A sum of squares for spinless fermions on a tree of seven sites

The c are fermion operators, and n = c†c. There are N particles. Enclose the lowest eigenvalue E₀ of
  (a) H = −n₁n₂ − n₂n₃ − n₃n₄ − n₃n₅ − n₄n₆ − n₅n₇ − (3c†₁c₂ + c†₂c₃ + c†₃c₄ + c†₃c₅ + 3c†₄c₆ + 3c†₅c₇ + h.c.); N = 5
  (b) H = 2n₁n₂ + n₂n₃ + n₃n₄ + n₃n₅ + 2n₄n₆ + 2n₅n₇ − (c†₁c₂ + c†₂c₃ + c†₃c₄ + c†₃c₅ + c†₄c₆ + c†₅c₇ + h.c.); N = 4

Bounds are rounded outwards (lower ones down, upper ones up). Unless stated otherwise, percentages come from the rounded numbers as printed.

(a) The aim is to write the energy as a constant plus squares A†A, whose means cannot be negative. H is unchanged by complex conjugation and the site permutations (1 6 7)(2 4 5) and (1 6)(2 4). Average the ground state over the group that these generate, and write ≃ between operators that then have equal means. Then H ≃ −18c†₁c₂ − 6c†₂c₃ − 3n₁n₂ − 3n₂n₃. Take
  A₁ = 3c†₃ + 3c†₅ + 2n₅c†₃
    A₁†A₁ = 18 − 9n₃ + 7n₅ − 16n₃n₅ − (15c†₃c₅ + h.c.) ≃ 18 + 7n₂ − 9n₃ − 30c†₂c₃ − 16n₂n₃
  A₂ = 14c†₅ + 16c†₇ + 3n₇c†₅
    A₂†A₂ = 452 − 196n₅ − 163n₇ − 93n₅n₇ − (272c†₅c₇ + h.c.) ≃ 452 − 163n₁ − 196n₂ − 544c†₁c₂ − 93n₁n₂
  (Σn − 5) ≃ −5 + 3n₁ + 3n₂ + n₃, whose mean is 0
Let W = 6A₁†A₁ + A₂†A₂ + 54(Σn − 5), and compare it with the energy term by term:
operator | coefficient in W | in 30H
c†₁c₂ | −544 | −540
c†₂c₃ | 6·(−30) = −180 | −180
n₁n₂ | −93 | −90
n₂n₃ | 6·(−16) = −96 | −90
n₃ | 6·(−9) + 54 = 0 | 0
n₂ | 6·7 − 196 + 54·3 = 8 | 0
n₁ | −163 + 54·3 = −1 | 0
1 | 6·18 + 452 + 54·(−5) = 290 | 0
So 30H ≃ W − 290 + n₁ − 8n₂ + 4c†₁c₂ + 3n₁n₂ + 6n₂n₃. As ⟨W⟩ ≥ 0 and products of n's have means in [0, 1] and the other terms in [−½, ½], E₀ ≥ (−290 − 8 − 2)/30 = −10.

For an upper bound, take the product (unnormalized; a ket lists its sites' occupations, and its own creation operators stand in the order of those sites):
  5|10⟩ + 6|01⟩ on sites 1 and 2, with ⟨c†₁c₂⟩ = 30/61, ⟨n₁n₂⟩ = 0, ⟨n₂⟩ = 36/61
  2|11110⟩ − 2|11101⟩ − 2|11011⟩ + 2|10111⟩ + |01111⟩ on sites 3, 4, 5, 6 and 7, with ⟨c†₃c₄⟩ = ⟨c†₃c₅⟩ = 2/17, ⟨c†₄c₆⟩ = ⟨c†₅c₇⟩ = 4/17, ⟨n₃⟩ = 16/17, ⟨n₃n₄⟩ = ⟨n₃n₅⟩ = 12/17, ⟨n₄n₆⟩ = ⟨n₅n₇⟩ = 9/17
The blocks are created one after another. Between two of them, hopping has mean 0, and densities are independent. This gives −6·(30/61) − 4·(2/17) − 12·(4/17) = −6476/1037 from the hopping and −(36/61)·(16/17) − 2·(12/17) − 2·(9/17) = −3138/1037 from the interaction. So ⟨H⟩ = −9614/1037 ≤ −9.2709.

Hence −10 ≤ E₀ ≤ −9.2709, a gap of 12% of the energy that the trial state gains by hopping (6.245). Numerically (uncertified) E₀ ≈ −9.3874, so the lower bound has 84% of the slack. Of the unrounded lower bound's slack in the ground state, in shares rounded to add up, the squares in turn hold 37%, 2%, and the leftover terms 61%.

(b) Average as before. Then H ≃ −6c†₁c₂ − 6c†₂c₃ + 6n₁n₂ + 3n₂n₃. Take
  A₁ = c₂ − 4c₃ + 5c₄ + 2c₅ − 6c₆ + 6n₃c₄ − 2n₇c₅
    A₁†A₁ = n₂ + 16n₃ + 25n₄ + 4n₅ + 36n₆ + 96n₃n₄ − 4n₅n₇ − (4c†₂c₃ − 5c†₂c₄ − 2c†₂c₅ + 6c†₂c₆ + 20c†₃c₄ + 8c†₃c₅ − 24c†₃c₆ − 10c†₄c₅ + 30c†₄c₆ + 12c†₅c₆ − 6n₃c†₂c₄ − 12n₃c†₄c₅ + 36n₃c†₄c₆ + 2n₇c†₂c₅ − 8n₇c†₃c₅ + 10n₇c†₄c₅ − 12n₇c†₅c₆ + 12n₃n₇c†₄c₅ + h.c.) ≃ 36n₁ + 30n₂ + 16n₃ − 60c†₁c₂ + 48c†₁c₃ − 36c†₁c₄ − 64c†₂c₃ + 34c†₂c₄ − 4n₁n₂ + 96n₂n₃ + 16n₁c†₂c₃ − 24n₁c†₂c₄ + 24n₁c†₂c₆ − 72n₃c†₁c₂ + 36n₃c†₂c₄ − 24n₁n₃c†₂c₄
  A₂ = c†₁ − 4c†₃ − c†₄ − 8c†₅ − n₃c†₂ + 6n₇c†₅
    A₂†A₂ = 82 − n₁ − 15n₃ − n₄ − 64n₅ − 60n₇ − n₂n₃ + 60n₅n₇ + (4c†₁c₃ + c†₁c₄ + 8c†₁c₅ − 4c†₂c₃ − 4c†₃c₄ − 32c†₃c₅ − 8c†₄c₅ + n₃c†₁c₂ − n₃c†₂c₄ − 8n₃c†₂c₅ − 6n₇c†₁c₅ + 24n₇c†₃c₅ + 6n₇c†₄c₅ + 6n₃n₇c†₂c₅ + h.c.) ≃ 82 − 61n₁ − 65n₂ − 15n₃ + 8c†₁c₃ + 18c†₁c₄ − 80c†₂c₃ − 16c†₂c₄ + 60n₁n₂ − n₂n₃ + 48n₁c†₂c₃ + 12n₁c†₂c₄ − 12n₁c†₂c₆ + 2n₃c†₁c₂ − 18n₃c†₂c₄ + 12n₁n₃c†₂c₄
  A₃ = c†₃ + 3c†₅ + 3c†₇ − n₃c†₅
    A₃†A₃ = 19 − 6n₃ − 9n₅ − 9n₇ + 5n₃n₅ − (2c†₃c₅ + 3c†₃c₇ + 9c†₅c₇ − 3n₃c†₅c₇ + h.c.) ≃ 19 − 9n₁ − 9n₂ − 6n₃ − 18c†₁c₂ − 6c†₁c₃ − 4c†₂c₃ + 5n₂n₃ + 6n₃c†₁c₂
  A₄ = c†₄c₃ − 3n₄n₆
    A₄†A₄ = n₃ − n₃n₄ + 9n₄n₆ − (3n₆c†₃c₄ + h.c.) ≃ n₃ + 9n₁n₂ − n₂n₃ − 6n₁c†₂c₃
  (Σn − 4) ≃ −4 + 3n₁ + 3n₂ + n₃, whose mean is 0
Let W = 2A₁†A₁ + 4A₂†A₂ + 23A₃†A₃ + 34A₄†A₄ + 132(Σn − 4):
operator | in W | in 90H
c†₁c₂ | 2·(−60) + 23·(−18) = −534 | −540
c†₂c₃ | 2·(−64) + 4·(−80) + 23·(−4) = −540 | −540
n₁n₂ | 2·(−4) + 4·60 + 34·9 = 538 | 540
n₂n₃ | 2·96 + 4·(−1) + 23·5 + 34·(−1) = 269 | 270
n₂ | 2·30 + 4·(−65) + 23·(−9) + 132·3 = −11 | 0
c†₂c₄ | 2·34 + 4·(−16) = 4 | 0
c†₁c₄ | 2·(−36) + 4·18 = 0 | 0
n₃c†₂c₄ | 2·36 + 4·(−18) = 0 | 0
n₁c†₂c₄ | 2·(−24) + 4·12 = 0 | 0
n₃ | 2·16 + 4·(−15) + 23·(−6) + 34 + 132 = 0 | 0
c†₁c₃ | 2·48 + 4·8 + 23·(−6) = −10 | 0
n₁c†₂c₃ | 2·16 + 4·48 + 34·(−6) = 20 | 0
n₁ | 2·36 + 4·(−61) + 23·(−9) + 132·3 = 17 | 0
n₃c†₁c₂ | 2·(−72) + 4·2 + 23·6 = 2 | 0
n₁c†₂c₆ | 2·24 + 4·(−12) = 0 | 0
n₁n₃c†₂c₄ | 2·(−24) + 4·12 = 0 | 0
1 | 4·82 + 23·19 + 132·(−4) = 237 | 0
So 90H ≃ W − 237 − 17n₁ + 11n₂ − 6c†₁c₂ + 10c†₁c₃ − 4c†₂c₄ + 2n₁n₂ + n₂n₃ − 20n₁c†₂c₃ − 2n₃c†₁c₂. Thus E₀ ≥ (−237 − 17 − 3 − 5 − 2 − 10 − 1)/90 = −55/18 ≥ −3.0556.

For an upper bound, take the product:
  2|11010⟩ + 3|11001⟩ + 4|10110⟩ + 7|10101⟩ + 3|10011⟩ + 2|01110⟩ + 4|01101⟩ + 2|01011⟩ on sites 1, 2, 3, 5 and 7, with ⟨c†₁c₂⟩ = ⟨c†₅c₇⟩ = 14/37, ⟨c†₂c₃⟩ = ⟨c†₃c₅⟩ = 29/111, ⟨n₁n₂⟩ = ⟨n₅n₇⟩ = 13/111, ⟨n₂n₃⟩ = ⟨n₃n₅⟩ = 20/111, ⟨n₃⟩ = 85/111
  2|10⟩ + 3|01⟩ on sites 4 and 6, with ⟨c†₄c₆⟩ = 6/13, ⟨n₄⟩ = 4/13, ⟨n₄n₆⟩ = 0
This gives −4·(14/37) − 4·(29/111) − 2·(6/13) = −5024/1443 from the hopping and 4·(13/111) + 2·(20/111) + (85/111)·(4/13) = 512/481 from the interaction. So ⟨H⟩ = −3488/1443 ≤ −2.4171.

Hence −3.0556 ≤ E₀ ≤ −2.4171, a gap of 18% of the energy that the trial state gains by hopping (3.482). Numerically E₀ ≈ −2.6836, so the lower bound has 58% of the slack. The squares hold 20%, 5%, 7%, 6%, and the leftover terms 62%.